The 3sσ level of BH⁵⁺ at R = 1 bohr

An electron in ℝ³ has H = −½Δ − 5/r_A − 1/r_B in atomic units, with A and B fixed 1 apart. In ξ = r_A+r_B and η = r_B−r_A, 3sσ has axial angular momentum m = 0, 2 nodes in ξ and no node in η. We enclose the 3sσ eigenvalue E.

Bounds are rounded outwards (lower ones down, upper ones up). Gaps and percentages come from the printed numbers, unless stated otherwise.

At R = 0 the level is the 3s state of charge 6, at −2. At large R, 3sσ becomes A's n = 3 parabolic state with n₁ = 2, n₂ = 0, at −25/18.

With E = −2p², 2r_Ar_B(H−E) splits into
X = −∂(ξ²−1)∂ + p²(ξ²−1) − 6ξ on ξ > 1 and Y = −∂(1−η²)∂ + p²(1−η²) − 4η on |η| < 1.
Let α be X's third eigenvalue, and β Y's lowest. Both grow with p, and they cancel at the p of 3sσ. So any p and λ with α ≥ λ ≥ −β prove E ≥ −2p², and the reverse inequalities prove the reverse.

For a lower bound take p = 0.94 and λ = 1.35, and put ν = 6/2p = 150/47 and x = 1.88(ξ−1). Expand in Laguerre functions, f = e^(−x/2) Σ cₖLₖ(x). X is the diagonal 3.76(k+1/2) − ν(ν−1) − 6, plus D†D with D = x d/dx + x/2 − 103/47. D†D is a sum of squares that link neighbouring k. Dropping the squares that reach k ≥ 4 can only lower X − 1.35. It leaves a diagonal tail ≥ 2.57 and this form, exact in the proof and rounded here:
−12.46c₀² − 8.704c₁² − 4.944c₂² − 1.184c₃² + (2.191c₀ + c₁)² + (1.191c₁ + 2c₂)² + (0.1915c₂ + 3c₃)².
Gaussian elimination, here and below on the exact form, gives the pivots −7.66 (c₀), −5.66 (c₁), 0.0963 (c₂), 4.39 (c₃). Each negative one counts an eigenvalue under λ, and with 2 negative pivots, α ≥ 1.35.

On series Σ (2l+1)uₗPₗ(η) of Legendre polynomials, Y + 1.35 has the form Σ [(2l+1)(l²+l−2.65)uₗ² + 4(l+1)(uₗ−uₗ₊₁)² + 0.8836(l+1)(l+2)(uₗ−uₗ₊₂)²/(2l+3)]. Dropping the squares that reach l ≥ 4 leaves a tail ≥ 17.35 and this symmetric 4×4 band matrix:
l | diagonal | to l+1 | to l+2 | pivot
0 | 1.939 | −4 | −0.5891 | 1.94
1 | 11.11 | −8 | −1.060 | 2.86
2 | 37.34 | −12 | – | 7.46
3 | 78.51 | – | – | 46.2
With no negative pivot, β ≥ −1.35 and E ≥ −2(0.94)² ≥ −1.768.

For an upper bound keep every square, but set the coefficients with k ≥ 4 or l ≥ 4 to zero, which can only raise α and β. At p = 0.932, λ = 1.25 and ν = 750/233, X − 1.25 gives
−12.53c₀² − 8.800c₁² − 5.072c₂² − 1.344c₃² + (2.219c₀ + c₁)² + (1.219c₁ + 2c₂)² + (0.2189c₂ + 3c₃)² + (−0.7811c₃)²,
with pivots −7.60 (c₀), −5.67 (c₁), 0.0242 (c₂), −9.56 (c₃), so α < 1.25. Y + 1.25 gives Σ [(2l+1)(l²+l−2.75)uₗ² + 4(l+1)(uₗ−uₗ₊₁)² + 0.868624(l+1)(l+2)(uₗ−uₗ₊₂)²/(2l+3)], which is about −1.2 at (u₀, u₁, u₂, u₃) = (8, 4, 1, 0). So β < −1.25 and E < −1.737.

Keeping N Laguerre and L Legendre terms, and tuning p, gives these bounds on E. The spreads are the distances between the two bounds on α, and on β, at the true p.
N | L | α spread | β spread | lower | upper | gap/(−E) | time
0 | 0 | – | – | −3.39 | none | – | 5 ms
4 | 2 | 0.003 | 2 | −2.01 | −1.70 | 18% | 6 ms
4 | 4 | 0.003 | 0.02 | −1.7522 | −1.7486 | 0.21% | 6 ms
5 | 6 | 0.0004 | 1×10⁻⁵ | −1.749269 | −1.749195 | 0.0042% | 8 ms
6 | 6 | 7×10⁻⁵ | 1×10⁻⁵ | −1.749253 | −1.749238 | 0.00086% | 7 ms
8 | 8 | 3×10⁻⁶ | 1×10⁻⁹ | −1.74924683 | −1.74924625 | 3.3×10⁻⁵% | 7 ms
10 | 8 | 2×10⁻⁷ | 1×10⁻⁹ | −1.749246622 | −1.749246581 | 2.3×10⁻⁶% | 7 ms
The first row, with no squares, solves 10p + 3/p − 9/p² = 10. With long cuts but one whole group of squares omitted, the bound is −2.60 without D†D (49% too low), −2.14 without 4(1−η) (22% too low) and −1.823 without p²(1−η²) (4.2% too low).

Uncertified, the eigenfunctions of X and Y for 3sσ have ⟨ξ⟩ = 2.895, ⟨ξ²⟩ = 12.48, ⟨η⟩ = 0.670 and ⟨η²⟩ = 0.543. So ⟨1/r_A⟩ = 2(2.895 + 0.670)/(12.48 − 0.543) = 0.597, ⟨1/r_B⟩ = 2(2.895 − 0.670)/(12.48 − 0.543) = 0.373. Their unrounded values give ⟨−½Δ⟩ = 1.61 and, by the virial theorem, dE/dR = 0.14.

Stretching BH⁵⁺ in 3sσ, cuts that reach a gap of 0.01% before rounding give:
R | p | N | L | E
0.5 | 0.48 | 5 | 5 | [−1.8412, −1.8409]
1 | 0.94 | 5 | 5 | [−1.7494, −1.7491]
1.5 | 1.4 | 5 | 6 | [−1.6919, −1.6918]
2.5 | 2.3 | 5 | 7 | [−1.6204, −1.6203]
4 | 3.5 | 4 | 8 | [−1.5607, −1.5604]
8 | 6.9 | 4 | 10 | [−1.4909, −1.4906]